A lower bound from overlapping impurity models for a C₁₂H₁₂ non-Kekulé diradical with one square in the Hubbard model

The molecule is C₁₂H₁₂, with the SMILES [CH2]C(=C)C1=C(C(=C)C=C)C=C1[CH2]. Its 12 carbons, numbered in that order, have one π orbital each, and the 12 bonds are 1–2–3, 4–5–6–7, 8–9, 10–11–12, 2–4, 4–11, 5–10 and 6–8. The Hamiltonian is H = −t Σ hᵢⱼ + U Σ nᵢ↑nᵢ↓, where hᵢⱼ = Σσ (c†ᵢσ cⱼσ + h.c.) hops along a bond. Here t = 1 and U = 4, so energies are in units of t.

We bound E₀, the lowest energy of this finite lattice model with 12 π electrons, by writing H as small impurity models plus free electrons.

Bounds are rounded outwards (lower ones down, upper ones up). Gaps and their percentages come from the printed numbers.

The Hückel levels are ±2.445, ±1.748, ±1.449, ±0.818, ±0.441 and 0 (twice), so 12 free electrons leave an open shell, with two in the two orbitals at 0. The best determinant found, with Sᶻ = 1, gives −5.408 and a Lanczos vector of spin 1 over 853,776 determinants gives E₀ ≤ −6.448. The difference, 1.040, serves as the correlation energy.

Let P be the spin-summed density matrix of free electrons at a temperature τ. For τ = 0.7, the best of seven tried for single atoms, the chemical potential is 0.00 and the occupations, each rounded from its full value, are 1.94, 1.85, 1.78, 1.53, 1.31, 1.00 (×2), 0.69, 0.47, 0.22, 0.15 and 0.06. In P, atom i is tied to just one other orbital, its bath fᵢ ∝ Σ Pᵢⱼcⱼ over j ≠ i. Since 4n↑n↓ = 2(n − 1)² + 2(n − 1), we take from H, for each atom, the two-orbital piece 2(nᵢ − 1)² − vΣσ(c†ᵢσfᵢσ + h.c.), with fᵢ normalized. What remains has no interaction, and the lowest energies of all the parts add up to a lower bound, although the fᵢ overlap. A piece's lowest energy is 1 − √(1 + 4v²). Below, fᵢ is row i of 100P, rounded and without its smallest entries, for the first of the equivalent atoms; v is tuned; and the slack is the piece's mean in the symmetry-averaged trial state less its bound.

atoms | fᵢ ∝ | v | energy ≥ | slack
1, 3 | 50c₂ − 4c₅ − 4c₁₁ | 0.37 | −0.2441 | 0.106
2 | 50c₁ + 50c₃ + 42c₄ − 8c₁₀ − 4c₁₂ − 3c₆ | 1 | −1.2361 | 0.162
4 | 42c₂ + 39c₅ + 38c₁₁ − 4c₇ − 3c₈ | 0.53 | −0.4573 | 0.201
5 | 43c₁₀ + 42c₆ + 39c₄ − 10c₁₂ − 5c₉ − 4c₁ − 4c₃ | 0.59 | −0.5468 | 0.158
6 | 51c₇ + 44c₈ + 42c₅ − 7c₁₁ − 3c₂ | 0.75 | −0.8028 | 0.145
7 | 51c₆ − 7c₉ − 5c₁₀ − 4c₄ | 0.35 | −0.2207 | 0.063
8 | 56c₉ + 44c₆ − 4c₁₀ − 3c₄ | 0.67 | −0.6721 | 0.090
9 | 56c₈ − 7c₇ − 5c₅ | 0.38 | −0.2561 | 0.035
10 | 43c₅ + 42c₁₁ − 8c₂ − 5c₇ − 4c₈ | 0.42 | −0.3060 | 0.148
11 | 52c₁₂ + 42c₁₀ + 38c₄ − 7c₆ − 4c₁ − 4c₃ | 0.72 | −0.7532 | 0.134
12 | 52c₁₁ − 10c₅ − 4c₂ | 0.36 | −0.2323 | 0.058

The 12 pieces add up to at least −5.9716. H's one-body matrix less theirs has eigenvalues e = ±0.870, ±0.247, ±0.007, ±0.003, ±0.002 and 0 (twice), and the remainder is Σ e(n − 1) over those orbitals. With 12 electrons Σ e(n − 1) is at least −2.259, so E₀ ≥ −2.259 − 5.9716 = −8.2306. The 12 pieces' slacks add up to 1.406, which is 79% of the 1.7826 between this and the upper bound.

With P unrounded, τ sets how far the baths reach. A piece can also be a bond with its baths (orthogonalized to it and each other), any one-body terms and tuned shares of U. Each bound is found and verified in about 0.2 s for atoms and 0.9 s for bonds, and gaps are shares of the correlation energy.

τ | neighbours' share of Σ Pᵢⱼ², i ≠ j | E₀ ≥ from 12 atoms | gap | E₀ ≥ from 12 bonds | gap
0.1 | 88% | −8.921 | 238% | −7.355 | 87%
0.2 | 91% | −8.723 | 219% | −7.351 | 87%
0.3 | 93% | −8.535 | 201% | −7.311 | 83%
0.5 | 97% | −8.304 | 178% | −7.173 | 70%
0.7 | 98% | −8.222 | 171% | −7.056 | 58%
1 | 99% | −8.230 | 171% | −6.969 | 50%
2 | 99.9% | −8.346 | 183% | −7.040 | 57%

Without baths, the bounds and gaps are −13.804 (707%) for atoms, −10.836 (422%) for bonds, −8.750 (221%) for triples and −7.228 (75%) for connected sets of four. At best, −6.969 ≤ E₀ ≤ −6.448. At other U, the best of those temperatures give:

U | best determinant | E₀ ≤ | τ | E₀ ≥ from atoms | gap | τ | E₀ ≥ from bonds | gap
0.5 | −12.439 | −12.493 | 0.1 | −12.758 | 491% | 0.1 | −12.573 | 148%
1 | −11.090 | −11.303 | 0.2 | −11.880 | 271% | 0.1 | −11.489 | 87%
2 | −8.581 | −9.273 | 0.3 | −10.446 | 170% | 0.7 | −9.645 | 54%
8 | −2.919 | −3.753 | 2 | −5.369 | 194% | 2 | −4.200 | 54%